Ground-state bootstrap of three planar rotors with antiferromagnetic coupling

The angles φⱼ have period 2π, and nⱼ = −i ∂/∂φⱼ has no cut-off. H = n₁² + n₂² + n₃² + V, with
  V = 2 cos(φ₁ − φ₃) + 2 cos(φ₁ − φ₂) − 4 cos 3φ₂ + 2 cos 3φ₃.
Bound the ground energy E₀ on both sides.

Bounds are rounded outwards (lower ones down, upper ones up). Gaps and growth factors come from the printed numbers.

The ground state is invariant under (φ₁, φ₂, φ₃) → (−φ₁, −φ₂, −φ₃). For an angle θ, write i[H, θ] = 2κm with [θ, m] = i, and V′ = i[m, V]. The stationarity of m sin tθ is the recursion 2κt⟨m cos tθ m⟩ = ⟨V′ sin tθ⟩ − ½κt³⟨cos tθ⟩. For instance, at t = 1:
  θ = φ₁ − φ₃: κ = 2, m = 0.5n₁ − 0.5n₃, V′ = −2 sin(φ₁ − φ₃) − sin(φ₁ − φ₂) + 3 sin 3φ₃
    ⟨m cos θ m⟩ = −0.25 − 0.25⟨cos(φ₁ − φ₃)⟩ − 0.125⟨cos(φ₂ − φ₃)⟩ − 0.375⟨cos(φ₁ + 2φ₃)⟩ + 0.25⟨cos(2φ₁ − 2φ₃)⟩ + 0.125⟨cos(2φ₁ − φ₂ − φ₃)⟩ + 0.375⟨cos(φ₁ − 4φ₃)⟩
  θ = φ₁ − φ₂: κ = 2, m = 0.5n₁ − 0.5n₂, V′ = −sin(φ₁ − φ₃) − 2 sin(φ₁ − φ₂) − 6 sin 3φ₂
    ⟨m cos θ m⟩ = −0.25 − 0.25⟨cos(φ₁ − φ₂)⟩ − 0.125⟨cos(φ₂ − φ₃)⟩ + 0.75⟨cos(φ₁ + 2φ₂)⟩ + 0.125⟨cos(2φ₁ − φ₂ − φ₃)⟩ + 0.25⟨cos(2φ₁ − 2φ₂)⟩ − 0.75⟨cos(φ₁ − 4φ₂)⟩
  θ = 3φ₂: κ = 9, m = (1/3)n₂, V′ = (2 sin(φ₁ − φ₂) + 12 sin 3φ₂)/3
    ⟨m cos θ m⟩ = (12 − 2⟨cos(φ₁ + 2φ₂)⟩ − 27⟨cos 3φ₂⟩ + 2⟨cos(φ₁ − 4φ₂)⟩ − 12⟨cos 6φ₂⟩)/108

For a real periodic F, H is the local energy ε = (H exp F)/exp F plus a positive form in the operators ∂ⱼ − ∂ⱼF. Take
  F = −0.44 cos(φ₁ − φ₃) − 0.35 cos(φ₁ − φ₂) + 0.31 cos 3φ₂ − 0.19 cos 3φ₃
  ∂₁F = 0.44 sin(φ₁ − φ₃) + 0.35 sin(φ₁ − φ₂)
  ∂₂F = −0.35 sin(φ₁ − φ₂) − 0.93 sin 3φ₂
  ∂₃F = −0.44 sin(φ₁ − φ₃) + 0.57 sin 3φ₃
  ε = −0.911 + 1.12 cos(φ₁ − φ₃) + 1.3 cos(φ₁ − φ₂) − 0.154 cos(φ₂ − φ₃) + 0.3255 cos(φ₁ + 2φ₂) − 0.2508 cos(φ₁ + 2φ₃) − 1.21 cos 3φ₂ + 0.29 cos 3φ₃ + 0.1936 cos(2φ₁ − 2φ₃) + 0.154 cos(2φ₁ − φ₂ − φ₃) + 0.1225 cos(2φ₁ − 2φ₂) + 0.2508 cos(φ₁ − 4φ₃) − 0.3255 cos(φ₁ − 4φ₂) + 0.43245 cos 6φ₂ + 0.16245 cos 6φ₃
A sum of squares proves ε ≥ −4.3, so E₀ ≥ −4.3. With more harmonics,
  F = −0.42 cos(φ₁ − φ₃) − 0.46 cos(φ₁ − φ₂) − 0.04 cos(φ₁ + 2φ₂) + 0.38 cos 3φ₂ − 0.18 cos 3φ₃ + 0.02 cos(φ₁ − 4φ₂) − 0.01 cos 6φ₂
  ε = −1.1928 + 1.16 cos(φ₁ − φ₃) + 1.08 cos(φ₁ − φ₂) − 0.1932 cos(φ₂ − φ₃) − 0.0184 cos(2φ₁ + φ₂) + 0.3292 cos(φ₁ + 2φ₂) − 0.2268 cos(φ₁ + 2φ₃) − 0.4472 cos 3φ₂ − 0.0168 cos(2φ₂ + φ₃) + 0.38 cos 3φ₃ + 0.1764 cos(2φ₁ − 2φ₃) + 0.1932 cos(2φ₁ − φ₂ − φ₃) + 0.2172 cos(2φ₁ − 2φ₂) + 0.0168 cos(2φ₁ + 2φ₂ − φ₃) + 0.2268 cos(φ₁ − 4φ₃) − 0.1892 cos(φ₁ − 4φ₂) + 0.0084 cos(4φ₂ − φ₃) + 0.004 cos(2φ₁ + 4φ₂) − 0.1188 cos(φ₁ + 5φ₂) + 0.2842 cos 6φ₂ + 0.1458 cos 6φ₃ − 0.0084 cos(2φ₁ − 4φ₂ − φ₃) − 0.046 cos(2φ₁ − 5φ₂) + 0.1188 cos(φ₁ − 7φ₂) + 0.0048 cos(φ₁ + 8φ₂) − 0.0684 cos 9φ₂ + 0.0034 cos(2φ₁ − 8φ₂) − 0.0048 cos(φ₁ − 10φ₂) + 0.0018 cos 12φ₂
Now ε ≥ −3.8, so E₀ ≥ −3.8.

At level L, an operator O combines products of up to L of V's exponentials, and of up to L − 1 with one nⱼ. Every state has ⟨O†O⟩ ≥ 0, and the ground state is stationary and has ⟨O†[H, O]⟩ ≥ 0 too. The least and greatest ⟨H⟩ that they allow bound E₀, by exactly checked semidefinite duals. The gap is from the lower bound to the best trial energy, relative to the energy gained from V, −E₀ ≈ 2.71.

L | operators | lower, from ⟨O†O⟩ alone | lower | upper | gap | seconds
1 | 12 | −4.08 | −3.45 | none | 0.27 | 0.1
2 | 68 | −2.87 | −2.763 | 3.18 | 0.019 | 17

Trial states give E₀ ≤ −2.29 (a product state) and E₀ ≤ −2.711 (all |nⱼ| ≤ 13). With constraints left out at level 2:

restriction | lower | distance from the best trial energy grows by
only multiples of one term's angle | −2.91 | ×3.8
no new operator uses φ₁ − φ₃ | −2.95 | ×4.6
no new operator uses φ₁ − φ₂ | −2.95 | ×4.6

The constraints bound other means too. The last two columns are uncertified.

mean of | certified at level 2, with ⟨H⟩ ≤ the trial energy | an optimum of ⟨O†O⟩ ≥ 0 at level 1 | product state
cos(φ₁ − φ₂) | [−0.72, −0.60] | −0.74 | −0.69
cos(φ₁ − φ₃) | [−0.69, −0.58] | −0.73 | −0.52
cos 3φ₂ | [0.36, 0.49] | 0.52 | 0.46
cos 3φ₃ | [−0.31, −0.19] | −0.42 | −0.22

The harmonic approximation min V + ½Σω, with min V ≈ −9.503 and ω ≈ 2.55, 6.28, 8.69, gives −0.743, which is provably too high.